A lower bound worked in full for XeN⁺ at 3.3 Å, (4e, 4o)

The bond is stretched from 1.97 to 3.3 Å. H is the Coulomb Hamiltonian of 4 electrons in the 4 natural orbitals of a ¹A₁ CASSCF/def2-SVP (core potential on Xe) solution, with 14 inner orbitals (7 a₁, 1 a₂, 3 b₁, 3 b₂) kept full.

Orbitals (C2v labels; main atomic weights):
1 (a₁): σ; Xe 5p 58%, N 2p 41%
2 (b₁), 3 (b₂): N 2pπ
4 (a₁): σ*; N 2p 58%, Xe 5p 40%

With E_pq = Σ_σ a†_pσ a_qσ, and leaving out the constant energy of the nuclei and inner orbitals, H = Σ h_pq E_pq + ½ Σ (pq|rs)(E_pq E_rs − δ_qr E_ps). The integrals below, rounded to whole millihartrees (mEh), define this finite model, whose lower bounds say nothing about the continuum. Those not related to them by permutation symmetry are zero.
h₁₁ = −1687, h₂₂ = −2097, h₃₃ = −2097, h₄₄ = −1757, h₁₄ = 372
(11|11) = 353, (22|22) = 703, (33|33) = 703, (44|44) = 404, (11|22) = 358, (11|33) = 358, (11|44) = 368, (22|33) = 632, (22|44) = 433, (33|44) = 433
(12|12) = 15, (13|13) = 15, (14|14) = 193, (23|23) = 35, (24|24) = 21, (34|34) = 21
(11|14) = −28, (12|24) = −17, (13|34) = −17, (14|22) = −224, (14|33) = −224, (14|44) = −84

Enclose its lowest singlet energy E by a trial state and a certificate short enough to check.

Energy bounds are rounded outwards (lower ones down, upper ones up), and floors on eigenvalues and the certificate's constant are rounded down. Gaps come from the printed energies.

The determinant Φ with occupations |2200⟩ has E₀ = 2h₁₁ + 2h₂₂ + (11|11) + (22|22) + 4(11|22) − 2(12|12) = −5110. These orthogonal functions have its spin:
E₄₁²Φ/2, with coupling to Φ (14|14) = 193, lies −2h₁₁ + 2h₄₄ − (11|11) + (44|44) − 4(11|22) + 4(22|44) + 2(12|12) − 2(24|24) = 199 above it
E₃₂²Φ/2, with coupling to Φ (23|23) = 35, lies −2h₂₂ + 2h₃₃ − (22|22) + (33|33) − 4(11|22) + 4(11|33) + 2(12|12) − 2(13|13) = 0 above it
E₃₁²E₄₂²Φ/4, with coupling to Φ 0
On Φ and these, H − E₀ has the lower triangle [0; 193, 199; 35, 0, 0; 0, 35, 193, 199]. The coefficients 1, −0.61, −1, 0.61 give E ≤ −5110 − 418.8712/2.7442 ≤ −5262.63. Full CI, which is numerically exact, gives E ≤ −5263.638, so the correlation energy E₀ − E is 153.638 mEh.

On 4 electrons, H is a sum over pairs of K = (h + h′)/3 + v, where h and h′ act on the pair's two electrons and v is their repulsion. A singlet has on average 3 singlet and 3 triplet pairs. Each costs at least K's lowest eigenvalue for its spin (the D condition). The normalized pair 11 has 2×(−1687)/3 + 353 = −771.7, and 12 has (−1687 − 2097)/3 + 358 ± 15. Here are K's blocks, as rounded lower triangles, each with a floor on its eigenvalues that was proved by exact elimination.
Singlet 11, 14, 22, 33, 44: [−771.7; 135.8, −587.0; 15.0, −24.0, −695.0; 15.0, −24.0, 35.0, −695.0; 193.0, 56.6, 21.0, 21.0, −767.3] ≥ −972.1
Singlet 12, 24: [−888.3; −117.0, −830.7] ≥ −980.1
Singlet 13, 34: [−888.3; −117.0, −830.7] ≥ −980.1
Singlet 23: −731.0
Triplet 12, 24: [−918.3; 83.0, −872.7] ≥ −981.6
Triplet 13, 34: [−918.3; 83.0, −872.7] ≥ −981.6
Triplet 14: −973.0
Triplet 23: −801.0
So E ≥ −3×980.1 − 3×981.6 = −5885.1, a gap of 404% of the correlation energy.

Holes give the Q condition. The full shell has the Fock elements F₁₁ = −1687 + 353 + 2×358 − 15 + 2×358 − 15 + 2×368 − 193 = 611, F₂₂ = −2097 + 703 + 2×358 − 15 + 2×632 − 35 + 2×433 − 21 = 1381, F₃₃ = −2097 + 703 + 2×358 − 15 + 2×632 − 35 + 2×433 − 21 = 1381, F₄₄ = −1757 + 404 + 2×368 − 193 + 2×433 − 21 + 2×433 − 21 = 880 and F₁₄ = −602, and the energy tr(h + F) = −3385. Its 4 holes have −F for h and the same repulsion, and form 3 singlet and 3 triplet pairs.
Singlet 11, 14, 22, 33, 44: [−54.3; 244.2, 64.0; 15.0, −24.0, −217.7; 15.0, −24.0, 35.0, −217.7; 193.0, 165.0, 21.0, 21.0, −182.7] ≥ −323.0
Singlet 12, 24: [−291.0; −40.3, −299.7] ≥ −335.9
Singlet 13, 34: [−291.0; −40.3, −299.7] ≥ −335.9
Singlet 23: at least −253.7
Triplet 12, 24: [−321.0; 6.3, −341.7] ≥ −343.5
Triplet 13, 34: [−321.0; 6.3, −341.7] ≥ −343.5
Triplet 14: −322.0
Triplet 23: at least −323.7
So E ≥ −3385 − 3×335.9 − 3×343.5 = −5423.2, a gap of 104%.

Subtracting squares first does better. Let γ_pq = ⟨E_pq⟩ and Γ_pq,rs = Σ_στ ⟨a†_pσ a†_qτ a_sτ a_rσ⟩ = Γ_qp,sr = Γ_rs,pq in a real state, so that ⟨H⟩ = Σ h_pq γ_pq + ½ Σ (pr|qs) Γ_pq,rs. ‖B‖² is ⟨B†B⟩ summed over any spin components, P†_pq = a†_p↑a†_q↓ + a†_q↑a†_p↓ (one term if p = q), and σ_pq = a†_p σ a_q with Pauli's matrices.
s₁ = ‖P†₁₁ + 0.81P†₁₄ + 0.65P†₄₄‖² = 2.7347 − 1.6561γ₁₁ − 1.0786γ₄₄ − 2.673γ₁₄ + 0.5Γ₁₁,₁₁ + 0.6561Γ₁₄,₁₄ + 0.6561Γ₁₄,₄₁ + 0.21125Γ₄₄,₄₄ + 1.62Γ₁₁,₁₄ + 0.65Γ₁₁,₄₄ + 1.053Γ₁₄,₄₄
s₂ = ‖σ₁₁ + 0.87σ₁₄ + 0.77σ₂₂ + 0.77σ₃₃‖² = 3γ₁₁ + 1.7787γ₂₂ + 1.7787γ₃₃ + 2.2707γ₄₄ + 5.22γ₁₄ − 3Γ₁₁,₁₁ − 1.54Γ₁₂,₁₂ − 3.08Γ₁₂,₂₁ − 1.54Γ₁₃,₁₃ − 3.08Γ₁₃,₃₁ − 1.5138Γ₁₄,₁₄ − 0.7569Γ₁₄,₄₁ − 1.7787Γ₂₂,₂₂ − 1.1858Γ₂₃,₂₃ − 2.3716Γ₂₃,₃₂ − 1.7787Γ₃₃,₃₃ − 5.22Γ₁₁,₁₄ − 2.6796Γ₁₂,₂₄ − 1.3398Γ₁₂,₄₂ − 2.6796Γ₁₃,₃₄ − 1.3398Γ₁₃,₄₃
s₃ = ‖P†₁₄ − 0.83P†₄₄ − 0.28P†₁₁‖² = 2.7673 − 1.0784γ₁₁ − 1.6889γ₄₄ + 2.22γ₁₄ + 0.0392Γ₁₁,₁₁ + Γ₁₄,₁₄ + Γ₁₄,₄₁ + 0.34445Γ₄₄,₄₄ − 0.56Γ₁₁,₁₄ + 0.2324Γ₁₁,₄₄ − 1.66Γ₁₄,₄₄
s₄ = ‖σ₄₄ + 0.87σ₁₄ + 0.79σ₂₂ + 0.79σ₃₃‖² = 1.8723γ₂₂ + 1.8723γ₃₃ + 5.2707γ₄₄ − 1.5138Γ₁₄,₁₄ − 0.7569Γ₁₄,₄₁ − 1.8723Γ₂₂,₂₂ − 1.2482Γ₂₃,₂₃ − 2.4964Γ₂₃,₃₂ − 1.58Γ₂₄,₂₄ − 3.16Γ₂₄,₄₂ − 1.8723Γ₃₃,₃₃ − 1.58Γ₃₄,₃₄ − 3.16Γ₃₄,₄₃ − 3Γ₄₄,₄₄ − 2.7492Γ₁₂,₂₄ − 1.3746Γ₁₂,₄₂ − 2.7492Γ₁₃,₃₄ − 1.3746Γ₁₃,₄₃ − 5.22Γ₁₄,₄₄

In ⟨H⟩ − 218.5s₁ − 3s₂ − 4.9s₃ − s₄, these coefficients change:
constant: −2.7347×218.5 − 2.7673×4.9 ≥ −611.1
γ₁₁: −1687 + 1.6561×218.5 − 3×3 + 1.0784×4.9 ≈ −1328.86
γ₂₂: −2097 − 1.7787×3 − 1.8723×1 ≈ −2104.21
γ₃₃: −2097 − 1.7787×3 − 1.8723×1 ≈ −2104.21
γ₄₄: −1757 + 1.0786×218.5 − 2.2707×3 + 1.6889×4.9 − 5.2707×1 ≈ −1525.13
γ₁₄: 744 + 2.673×218.5 − 5.22×3 − 2.22×4.9 ≈ 1301.51
Γ₁₁,₁₁: 176.5 − 0.5×218.5 + 3×3 − 0.0392×4.9 ≈ 76.06
Γ₁₂,₁₂: 358 + 1.54×3 = 362.62
Γ₁₂,₂₁: 15 + 3.08×3 = 24.24
Γ₁₃,₁₃: 358 + 1.54×3 = 362.62
Γ₁₃,₃₁: 15 + 3.08×3 = 24.24
Γ₁₄,₁₄: 368 − 0.6561×218.5 + 1.5138×3 − 4.9 + 1.5138×1 ≈ 225.8
Γ₁₄,₄₁: 193 − 0.6561×218.5 + 0.7569×3 − 4.9 + 0.7569×1 ≈ 47.77
Γ₂₂,₂₂: 351.5 + 1.7787×3 + 1.8723×1 ≈ 358.71
Γ₂₃,₂₃: 632 + 1.1858×3 + 1.2482×1 ≈ 636.81
Γ₂₃,₃₂: 35 + 2.3716×3 + 2.4964×1 ≈ 44.61
Γ₂₄,₂₄: 433 + 1.58×1 = 434.58
Γ₂₄,₄₂: 21 + 3.16×1 = 24.16
Γ₃₃,₃₃: 351.5 + 1.7787×3 + 1.8723×1 ≈ 358.71
Γ₃₄,₃₄: 433 + 1.58×1 = 434.58
Γ₃₄,₄₃: 21 + 3.16×1 = 24.16
Γ₄₄,₄₄: 202 − 0.21125×218.5 − 0.34445×4.9 + 3×1 ≈ 157.15
Γ₁₁,₁₄: −56 − 1.62×218.5 + 5.22×3 + 0.56×4.9 ≈ −391.57
Γ₁₁,₄₄: 193 − 0.65×218.5 − 0.2324×4.9 ≈ 49.84
Γ₁₂,₂₄: −34 + 2.6796×3 + 2.7492×1 ≈ −23.21
Γ₁₂,₄₂: −448 + 1.3398×3 + 1.3746×1 ≈ −442.61
Γ₁₃,₃₄: −34 + 2.6796×3 + 2.7492×1 ≈ −23.21
Γ₁₃,₄₃: −448 + 1.3398×3 + 1.3746×1 ≈ −442.61
Γ₁₄,₄₄: −168 − 1.053×218.5 + 1.66×4.9 + 5.22×1 ≈ −384.73
Sharing each, unrounded, among its equal moments gives new integrals, and a new K.
Singlet 11, 14, 22, 33, 44: [−733.79; 29.89, −677.76; 15.00, −24.04, −685.39; 15.00, −24.04, 35.00, −685.39; 49.84, 34.73, 21.00, 21.00, −702.45] ≥ −770.60
Singlet 12, 24: [−757.50; −15.99, −751.04] ≥ −770.59
Singlet 13, 34: [−757.50; −15.99, −751.04] ≥ −770.59
Singlet 23: at least −721.39
Triplet 12, 24: [−805.98; −7.22, −799.36] ≥ −810.62
Triplet 13, 34: [−805.98; −7.22, −799.36] ≥ −810.62
Triplet 14: at least −773.31
Triplet 23: at least −810.62
So E ≥ −611.1 − 3×770.60 − 3×810.62 = −5354.76, a gap of 59%, and with the short trial state −5354.76 ≤ E ≤ −5262.63.

What each square buys, with the weights optimized afresh each time:
square | E ≥ with those up to it | E ≥ with all but it
s₁ | −5372.4 | −5885
s₂ | −5361.7 | −5367.5
s₃ | −5355.0 | −5361.3
s₄ | −5354.5 | −5355.0

A semidefinite program over all squares of aa, a†a† and a†a (DQG) certifies −5263.639 (exact but for rounding).